Quantum Max Cut on a graph with 7 vertices and 7 edges

On 7 qubits, hᵢⱼ = (1 − SWAPᵢⱼ)/2 projects on a singlet. Bound the top eigenvalue λ of Σ hᵢⱼ over the 7 edges 1–2, 2–3, 2–4, 3–4, 4–5, 5–6, 5–7.

Bounds are rounded outwards (lower ones down, upper ones up). Percentages come from the printed bounds, and the share of λ that the matching achieves is rounded down.

Any state's score bounds λ from below. A maximum cut, {1,3,4,6,7} | {2,5}, misses 3–4, and scores 6/2 as a product state. Singlets on the matching 1–2, 3–4, 5–7 leave 1/4 on the other edges, and score 3 + 4/4 = 4.

From above, a star of d edges has Σh ≤ (d+1)/2, so the positive parts of 2⟨h⟩ − 1 form a fractional matching. Its dual, yᵢ + yⱼ ≥ 1 with y = 1 on {2,4,5} (0 elsewhere), gives λ ≤ (7 + 3)/2 = 5.

Squares of Hermitian operators are nonnegative, and expand by h² = h and {hᵢⱼ, hᵢₖ} = (hᵢⱼ + hᵢₖ − hⱼₖ)/2.
  (2 − (h₄₅ + h₅₆ + h₅₇))² = 4 − 2(h₄₅ + h₅₆ + h₅₇) − 0.5(h₄₆ + h₄₇ + h₆₇), weight 3
  (3 − 2(h₂₃ + h₂₄ + h₃₄))² = 9 − 6(h₂₃ + h₂₄ + h₃₄), weight 1
The weighted sum is ≥ 0, with constant 3×4 + 9 = 21. Dropping non-edges, each coefficient of −h should reach 6:
  1–2: 0, short by 6
  2–3: 6
  2–4: 6
  3–4: 6
  4–5: 3×2 = 6
  5–6, 5–7: 3×2 = 6
Since h ≤ 1, λ ≤ (21 + 6)/6 = 4.5.

Diagonalization certifies 4.37253 ≤ λ ≤ 4.37254. Measured from the lower end, the stars are 14% off and these squares 2.9%. At level k of a hierarchy, a semidefinite program finds the best sum of squares of degree-k polynomials in Paulis or swaps:
  Pauli level 1 (16 moments): λ ≤ 5.8751, 34% off
  swap level 1 (81 moments): λ ≤ 4.3874, 0.34% off
  Pauli level 2 (81 moments): λ ≤ 4.3774, 0.11% off
  swap level 2 (141 moments, 0.6 s): λ ≤ 4.37254, <0.001% off

Uncertified ⟨h⟩ at swap level 1 (in brackets, the top eigenstate), for one edge of each symmetry class: 0.98 (0.99) on 1–2, 0.31 (0.30) on 2–3, 0.27 (0.25) on 2–4, 0.88 (0.90) on 3–4, 0.53 (0.51) on 4–5, 0.71 (0.71) on 5–6.

Total spin 7/2 scores 0. For each lower total spin S, the top eigenvalue, and its bound from swap level 1 with ⟨hS²⟩ = S(S+1)⟨h⟩ imposed:
  S = 5/2, irrep [6,1], dimension 7 − 1 = 6: x/2 ≈ 2.330, where x⁴ − 10x³ + 31x² − 30x + 7 = 0; bound 2.330
  S = 3/2, irrep [5,2], dimension 21 − 7 = 14: 3.993; bound 4.024
  S = 1/2, irrep [4,3], dimension 35 − 21 = 14: 4.373; bound 4.386
Only S = 1/2 has a bound reaching λ.

By the printed squares alone, the matching achieves 4/4.5 ≥ 88.8% of λ.